Is there a gap in a chain of 3 species with biased exchange?

Each site of an infinite chain has the states |0⟩, |1⟩, |2⟩, and H = Σhᵢ, where hᵢ acts on 2 consecutive sites as P₁ + P₂ + (1/4)P₃, with orthogonal projectors on
P₁: |01⟩ − 2|10⟩
P₂: |12⟩ − 2|21⟩
P₃: the span of |11⟩, |22⟩
Bound Δ, the infimum of the positive spectrum over all finite defects and domain walls between zero-energy states.

Lower bounds on the levels εₘ are rounded down.

The moves conserve the counts N(1) and N(2). Up to period 3, the repeating patterns on which no term acts are 0, 02 and 002.

On 3 sites, h₁+h₂ splits the strings on which it acts into connected classes:
001 010 100: [[1,−2,0], [−2,5,−2], [0,−2,4]]/5, eigenvalues 0, 3/5, 7/5
011 101 110 (and 2 more with this spectrum): [[9,−8,0], [−8,20,−8], [0,−8,21]]/20, characteristic polynomial 400x³ − 1000x² + 661x − 93, eigenvalues 0.192, 0.804, 1.50
012 021 102: [[2,−2,−2], [−2,4,0], [−2,0,4]]/5, eigenvalues 0, 4/5, 6/5
022 (and 1 more with this spectrum): 1/4
111 (and 1 more with this spectrum): 1/2
120 201 210: [[1,0,−2], [0,1,−2], [−2,−2,8]]/5, eigenvalues 0, 1/5, 9/5

Lower bounds. Let εₘ be the least nonzero level of m consecutive terms with open ends. Terms more than 1 apart commute, so their products are ≥ 0, and ‖h‖ ≤ 1. Squaring the block and adding its translates, as Knabe did, then gives Δ ≥ (mεₘ − 1)/(m − 1), which no length below makes positive. A semidefinite program also looks for a γ for which H² − γH splits into positive m-term pieces and positive distant products, so Δ ≥ γ.
m | largest matrix | εₘ ≥ | in the class of | unknowns in the program | γ | seconds
2 | 3 | 0.1923 | 011 | 4 | fails (≈ −0.064) | 0.02
3 | 6 | 0.0988 | 1120 | 31 | fails (≈ −0.0029) | 0.05
4 | 10 | 0.0761 | 11200 | 173 | none | 0.2
5 | 20 | 0.0455 | 120200 | – | not run | 0.1
6 | 35 | 0.0336 | 1202000 | – | not run | 0.2
7 | 70 | 0.0262 | 12020200 | – | not run | 0.5

Upper bounds. H maps a finite defect in such patterns only to other shapes and positions of it, and any positive level among these is at least Δ (z is the Bloch phase per step, tried at ±1). A search of dozens of defects for low levels gave these examples:
- …000 1 000… only hops, in steps of 1. On it 5H = 5 − 2z − 2z⁻¹. At z = 1 this is 1/5.
- …0202 1 0202… and …2020 1 2020… form a closed class, which travels in steps of 2. On it 5H = [[8,−2−2z⁻¹], [−2−2z,2]]. Its rank is 1 at z = 1, with null vector (1, 2), but 2 at z = −1. So a band rises continuously from zero, as about 0.32 times the squared change in wave number.

Hence Δ = 0, and no block of any length could give a positive bound.